Zero-point energy of BeF₂ with the exact kinetic energy

In BeF₂, let ρ₁ and ρ₂ be the vectors from the central Be to the two F atoms, in units of 1.381 Å, and θ the angle between them. Put uᵢ = 1/|ρᵢ|, zᵢ = 1 − uᵢ and d = cos θ + 1. With the commonest isotopes and the centre of mass removed, in cm⁻¹,

H = −0.4653(∇₁² + ∇₂²) − (0.9904∇₁ + 0.9904∇₂)² + V₁ + V₂ + 0.4653(u₁² + u₂²)(13000d + 9600d²) + W,
Vᵢ = 264000zᵢ² − 157000zᵢ³ + 600000zᵢ⁶,
W = 27000z₁z₂.

The potential was fitted to B3LYP/def2-TZVPP gradients near equilibrium, except for the sixth powers, which were added to keep each Vᵢ above most of its quadratic term. The rounded numbers define H. Bound the lowest of its levels E₀ ≤ E₁ ≤ … with zero angular momentum and no exchange symmetry imposed. All claims are about this model, not about experiment.

Bounds, including any figure marked "at least", are rounded outwards (lower ones down, upper ones up), and the coefficients of inequalities in the safe direction. Gaps and percentages come from the printed bounds.

Three steps lead to a solvable operator below H. The term with the sum of gradients is the central Be atom's kinetic energy, which is nonnegative and is dropped. By Sturm's theorem Vᵢ ≥ 216000zᵢ². And completing squares, 27000z₁z₂ ≥ −13500(z₁² + z₂²).

At zero angular momentum ψ depends only on the lengths ρᵢ and on c = cos θ, and on ρ₁ρ₂ψ each −∇ᵢ² acts as −∂²/∂ρᵢ² + uᵢ²L², with L² = −∂_c(1 − c²)∂_c. What is left therefore separates, since both bonds see the same angular operator L² + 13000d + 9600d². Its lowest levels λ are at least 161.47, 487.28 and 816.26, as found in Legendre polynomials with the potential among high degrees replaced by its minimum.

Each bond is then a Kratzer problem k(−∂²/∂ρ² + λu²) + Dz², with levels D(1 − g/n²) for g = D/k and n = v + ½ + √(g + λ + ¼), v = 0, 1, …. For Be–F, k = 0.4653 and D = 216000 − 13500 = 202500, so g ≈ 435203 and the lowest has n − √g ≈ 0.622560 and an energy of at least 381.65. Adding the two bonds' energies at the same λ, for quanta (v₁, v₂, angular), gives E₀ ≥ 763.3 from (0, 0, 0), E₁ ≥ 1065.36 from (0, 0, 1), E₂ ≥ 1369.9 from (0, 0, 2) and E₃ ≥ 1374.1 from (0, 1, 0) (200 ms).

That bound on E₀ is 717 under the best upper bound below, or 48% of E₀. In the best trial state below (uncertified), the central atom's kinetic energy accounts for 454 of it, the lowered stretching curves for 104 and the cross terms for 18; the other 141 is gained by relaxing the state.

Temple's inequality needs a bound on E₁ above E₀ ≈ 1479.8, and 1065.36 is below it. Call the separable operator H₀. The levels of H₀ + t(H − H₀) rise with t, so a lower bound at one t holds at all larger t, and for H. If at some t a level's Ritz value is under the known bound on the next, Lehmann's method bounds that level and all lower ones from below. Starting from the separable state (0, 1, 2), with 520 functions (26 s):

t | known | Ritz value of the level beneath, at this t | new bounds
0.1 | E₈ ≥ 1979.32 | 1954.8 | E₇ ≥ 1954.8, E₆ ≥ 1949.5
0.14 | E₆ ≥ 1949.5 | 1904.9 | E₅ ≥ 1904.9
0.24 | E₅ ≥ 1904.9 | 1867.0 | E₄ ≥ 1866.9, E₃ ≥ 1837.8
0.46 | E₃ ≥ 1837.8 | 1807.7 | E₂ ≥ 1807.7
0.58 | E₂ ≥ 1807.7 | 1776.9 | E₁ ≥ 1776.8

Now take ρ₁^427.7 exp(−427ρ₁) ρ₂^427.7 exp(−427ρ₂) (1 − cos θ)^70 times a polynomial in ρ₁, ρ₂ and cos θ. All integrals are rational multiples of its norm (3.3 s). The Ritz energy ε is an upper bound, and with E₁ ≥ 1776.8 and the variance σ², Temple's lower bound is ε − σ²/(1776.8 − ε), provided that the denominator is positive.

degree | functions | ε | σ² | Temple's bound | gap/E₀
0 | 1 | 1575 | 198500 | 591 | 66%
2 | 10 | 1490 | 30700 | 1382 | 7.3%
4 | 35 | 1481 | 4267 | 1466 | 1.0%
6 | 84 | 1480.0 | 567.3 | 1478.0 | 0.14%
8 | 165 | 1479.85 | 76.27 | 1479.58 | 0.018%
10 | 286 | 1479.832 | 10.34 | 1479.796 | 0.0024%

So 1479.796 ≤ E₀ ≤ 1479.832 for BeF₂. The harmonic frequencies of this H are 1559.47, 718.67, 342.71 and 342.71, and half their sum, 1481.78, is too high by at least 1.9. The best state has ⟨zᵢ⟩ = 0.00361 and ⟨d⟩ = 0.014, uncertified.

Gaps and ratios use the printed bounds unless stated. Intermediate decimals and uncertified values are each rounded from full precision, but the half sum and the gain from relaxing use the printed ones. The final lower bound is the row of degree 10.